Weighted cluster bounds for the site-dependent Hubbard model on a chain with triangles, hexagons and four sites per cell at n = 1

Spin-½ electrons move on an infinite one-dimensional lattice with sites A, B, C and D in each cell. Each cell's bonds, with the far end's cell offset in brackets, are of five types:
  α: A–C
  β: A–D
  γ: B–C
  δ: C–D
  ζ: A–B(1), B–A(1)
Coordination numbers are 4 for A, 3 for B and C, and 2 for D.

  H = −Σ_bonds t T_ij + Σ_sites U d_i,

with T_ij = Σ_σ (c†_iσ c_jσ + h.c.), n_i = n_i↑ + n_i↓ and d_i = n_i↑ n_i↓. Here t = 1; U = 0 on A; U = 8 on B, C and D. There is n = 1 electron per site, and e is the ground-state energy per site. How well do clusters of 2 to 8 sites, and stars, bound e from below?

Bounds are rounded outwards (lower ones down, upper ones up), and levels are rounded down unless marked “about”. Unless stated otherwise, gaps and percentages come from the printed numbers.

Single bonds. Sharing each site's terms equally among its bonds writes H − μ Σ n_i, with μ = 4, as a sum of two-site operators h.
  α, 1 per cell (1 = A, 2 = C): h = −T_12 + (8/3) d_2 − n_1 − (4/3) n_2. With N = 0 to 4 electrons the lowest levels are 0, −7/6 − (1/6)√37 ≥ −2.1805, −3.8993, −13/6 − (1/6)√85 ≥ −3.7033 and −2.
  β, 1 per cell (1 = A, 2 = D): h = −T_12 + 4 d_2 − n_1 − 2 n_2. The levels are 0, −1.5 − 0.5√5 ≥ −2.6181, −4.3235, −2.5 − 0.5√13 ≥ −4.3028 and −2.
  γ, 1 per cell (1 = B, 2 = C): h = −T_12 + (8/3)(d_1 + d_2) − (4/3)(n_1 + n_2). The levels are 0, −7/3, −4/3 − (2/3)√13 ≥ −3.7371, −7/3 and 0.
  δ, 1 per cell (1 = C, 2 = D): h = −T_12 + (8/3) d_1 + 4 d_2 − (4/3) n_1 − 2 n_2. The levels are 0, −5/3 − (1/3)√10 ≥ −2.7208, −5/3 − (1/3)√61 ≥ −4.2701, −5/3 − (1/3)√10 ≥ −2.7208 and 0.
  ζ, 2 per cell (1 = A, 2 = B): the same h as α.
A cell has ⟨Σ n_i⟩ = 4, so e ≥ [−3.8993 − 4.3235 − 3.7371 − 4.2701 + 2 × (−3.8993) + 4 × 4]/4 ≥ −2.0072.

Stars. Give each site its own terms, with μ = 1.5, and half of each of its bonds. Its neighbours then enter through a single orbital 2, with hopping ½√(Σt²).
  A: Σt² = 4 × 1², so h = −T_12 − 1.5 n_1, with lowest level −4 at N = 2.
  B: Σt² = 3 × 1², so h = −√0.75 T_12 + 8 d_1 − 1.5 n_1, with lowest level −2.3442 at N = 2.
  C: Σt² = 3 × 1², so h = −√0.75 T_12 + 8 d_1 − 1.5 n_1, with lowest level −2.3442 at N = 2.
  D: Σt² = 2 × 1², so h = −√0.5 T_12 + 8 d_1 − 1.5 n_1, with lowest level −2.1137 at N = 2.
So e ≥ [−4.0000 − 2.3442 − 2.3442 − 2.1137 + 1.5 × 4]/4 ≥ −1.2006.

Upper bounds come from trial states. Uncorrelated sites, filled at random so as to minimize just the on-site terms, have energy 0. A Hartree–Fock state in a doubled cell (local spins up to 0.45, hardly any net spin) gives e ≤ −0.7085. Matrix-product states of bond dimension 16, 40 and 100 give e ≤ −0.7529, −0.8145 and −0.8350. A gap is the distance from a lower bound to −0.8350, relative to the energy 0.8350 gained over the uncorrelated sites.

Anderson's clusters. Averaging a ground state over the lattice's symmetries keeps its energy and gives equivalent terms equal means. So if a cluster operator h has the same total coefficient, for each type of term, as one cell of H − μ Σ n_i, then 4e − 4μ = ⟨h⟩, which is at least the lowest level λ of h over all sectors of particle number and Sᶻ. Each bound has its own best μ, and a cluster's means refer to a mixture of the lowest states of h with the right density. Several clusters (I, II, …) may share h, and then their λ add. In equal sharing, each of them counts once for every symmetric copy that it has per cell. The table gives the lower bound on e when each total is shared equally, and when the shares are optimized. Sites are named by position, so B1 is site B of cell 1.
row | sites | shape | bonds | largest sector | equal weights | optimized | gap | seconds
(a) | A0 C0 D0; A0 B1 C1 | triangle; path | 1α 1β 1δ; 1γ 1ζ | 9 | −1.2821 | −1.2017 | 44% | 0.2
(b) | A0 B0 C0 D0; A0 C0 D0 B1 | triangle, one dangling site; triangle, one dangling site | 1α 1β 1γ 1δ; 1α 1β 1δ 1ζ | 36 | −1.3798 | −1.1915 | 43% | 0.3
(c) | A0 B0 C0 D0; A0 B1 C1 A2 | triangle, one dangling site; star | 1α 1β 1γ 1δ; 1γ 2ζ | 36 | −1.2501 | −1.0526 | 26% | 0.2
(d) | A0 B0 C0 D0 A1 | triangle, two dangling sites | 1α 1β 1γ 1δ 1ζ | 100 | −1.1697 | −1.1448 | 37% | 0.1
(e) | A0 B0 C0 D0 B1 | triangle, two dangling sites | 1α 1β 1γ 1δ 1ζ | 100 | −1.2201 | −1.1655 | 40% | 0.1
(f) | A0 B0 C0 D0 A1 B1 | triangle, three dangling sites | 1α 1β 1γ 1δ 2ζ | 400 | −1.1156 | −1.1057 | 32% | 0.4
(g) | B0 A1 B1 C1 D1 B2 | triangle, three dangling sites | 1α 1β 1γ 1δ 2ζ | 400 | −1.0046 | −1.0006 | 20% | 0.3
(h) | A0 B0 C0 D0 A1 B1 C1 | triangle, 6-ring | 2α 1β 2γ 1δ 2ζ | 1225 | −1.1234 | −1.0894 | 30% | 1
(i) | B0 C0 A1 B1 C1 D1 B2 | triangle, four dangling sites | 1α 1β 2γ 1δ 2ζ | 1225 | −1.0346 | −0.9786 | 17% | 2
(j) | A0 B0 C0 D0 A1 B1 C1 D1 | two triangles, 6-ring | 2α 2β 2γ 2δ 2ζ | 4900 | −1.0786 | −1.0786 | 29% | 4
With equal weights (b), (h), (i) and (j) each lose to some smaller cluster. Optimized, (g) with 6 sites beats every equal-weight row. At equal size, optimized (i) beats (h) despite having fewer bonds.

Number the sites as listed, from 1. Row (a) has bonds α 12, β 13, δ 23 in I and γ 23, ζ 12 in II. Its optimized weights, at μ = 2.48, round to
  h on I = −T_12 − T_13 − T_23 + 6.67 d_2 + 8 d_3 − 0.75 n_1 − 2.03 n_2 − 2.48 n_3.
  h on II = −T_23 − 2 T_12 + 8 d_2 + 1.33 d_3 − 1.73 n_1 − 2.48 n_2 − 0.45 n_3.
With 0, 1, 2, … electrons the lowest levels are about 0.00, −3.91, −6.677, −6.676, −6.674, −2.04, 4.15 on I; 0.00, −4.30, −7.39, −8.051, −8.054, −6.20, 0.01 on II. The proved minima give e ≥ [−6.6772 − 8.0542 + 2.48 × 4]/4 ≥ −1.2029. A separate certificate, not shown, has less rounded coefficients, and its own minima over all particle numbers give −1.2017.

Row (c) has bonds α 13, β 14, γ 23, δ 34 in I and γ 23, ζ 12 24 in II. Its optimized weights, at μ = 1.61, round to
  h on I = −T_13 − T_14 − 0.1 T_23 − T_34 + 0.18 d_2 + 6.68 d_3 + 8 d_4 − 1.21 n_1 − 0.06 n_2 − 1.59 n_3 − 1.61 n_4.
  h on II = −0.9 T_23 − 2(T_12 + T_24)/2 + 7.82 d_2 + 1.32 d_3 − 0.4(n_1 + n_4)/2 − 1.55 n_2 − 0.02 n_3.
The levels are about 0.00, −3.48, −6.18, −6.29, −6.353, −6.339, −6.21, −1.03, 5.92 on I; 0.00, −2.67, −3.90, −4.10, −4.298, −4.297, −3.68, −1.51, 5.20 on II. The proved minima give e ≥ [−6.3529 − 4.2983 + 1.61 × 4]/4 = −1.0528. A separate certificate with less rounded coefficients gives −1.0526.

Row (g) has bonds α 24, β 25, γ 34, δ 45, ζ 12 26. Its optimized weights, at μ = 1.5, round to
  h = −T_24 − T_25 − T_34 − T_45 − 2(T_12 + T_26)/2 + 5.01(d_1 + d_6)/2 + 2.99 d_3 + 8 d_4 + 8 d_5 − 1.5 n_2 − 1.2(n_1 + n_6)/2 − 0.3 n_3 − 1.5 n_4 − 1.5 n_5.
The levels are about 0.00, −3.82, −7.22, −8.66, −9.71, −10.001, −10.003, −9.33, −7.33, −4.85, −1.85, 4.39, 12.00. The proved minimum gives e ≥ [−10.0028 + 1.5 × 4]/4 = −1.0007. A separate certificate with less rounded coefficients gives −1.0006.

Row (i) has bonds α 35, β 36, γ 12 45, δ 56, ζ 13 37. In its certificate, at μ = 1.57, h is the sum over rows of the coefficient times the average of the operators.
operators | equal share | mean at equal shares (uncertified) | optimized coefficient, rounded
T_ij on γ bonds, total −1:
  T_12 | 1/2 | 0.92 | −0.28
  T_45 | 1/2 | 0.57 | −0.72
T_ij on ζ bonds, total −2:
  T_13 | 1/2 | 0.93 | −1.12
  T_37 | 1/2 | 1.14 | −0.88
d_i on B, total 8:
  d_1 | 1/3 | 0.07 | 4.2
  d_4 | 1/3 | 0.02 | 1.64
  d_7 | 1/3 | 0.05 | 2.16
d_i on C, total 8:
  d_2 | 1/2 | 0.02 | 0.73
  d_5 | 1/2 | 0.06 | 7.27
n_i on B, total −1.57:
  n_1 | 1/3 | 0.88 | −0.9
  n_4 | 1/3 | 0.92 | −0.18
  n_7 | 1/3 | 0.80 | −0.49
n_i on C, total −1.57:
  n_2 | 1/2 | 0.94 | 0
  n_5 | 1/2 | 0.81 | −1.57
The terms that leave no choice add −T_35 − T_36 − T_56 + 8 d_6 − 1.57 n_3 − 1.57 n_6.
The levels are about 0.00, −3.86, −7.33, −8.76, −9.79, −10.14, −10.195, −10.194, −9.61, −8.70, −7.11, −5.03, −1.43, 4.27, 11.44. The proved minimum gives e ≥ [−10.1951 + 1.57 × 4]/4 ≥ −0.9788. A separate certificate with less rounded coefficients gives −0.9786. Equal weights let ⟨T_12⟩ exceed ⟨T_45⟩ by 0.35, and the optimum brings both to about 0.86.

Reweighting (i) gains 0.0560, or 28% of its gap at equal weights. By the unrounded bounds of separate runs, reweighting only d_i gives 23% of that gain, only n_i gives 17% and only T_ij gives 11%. Reweighting all but d_i gives 30%, all but n_i gives 36% and all but T_ij gives 78%.

The gap 0.1436 of (i) splits among the terms of H by the difference of their uncertified means:
term | coefficient per site | mean in the bound | in the best trial state | part of the gap
T_ij on α bonds | −0.25 | 0.47980 | 0.45039 | 0.0074
T_ij on β bonds | −0.25 | 0.50242 | 0.38819 | 0.0286
T_ij on γ bonds | −0.25 | 0.86157 | 0.62347 | 0.0595
T_ij on δ bonds | −0.25 | 0.84818 | 0.87774 | −0.0074
T_ij on ζ bonds | −0.5 | 1.04583 | 0.83387 | 0.1060
d_i on B | 2 | 0.04616 | 0.02802 | −0.0363
d_i on C | 2 | 0.03929 | 0.03179 | −0.0150
d_i on D | 2 | 0.02321 | 0.02362 | 0.0008

Result: −0.9786 ≤ e ≤ −0.8350, a gap of 17%. The lower bound comes from the separate certificate for row (i). The best mean-field energy found, −0.7085, is too high by 0.1265 to 0.2701.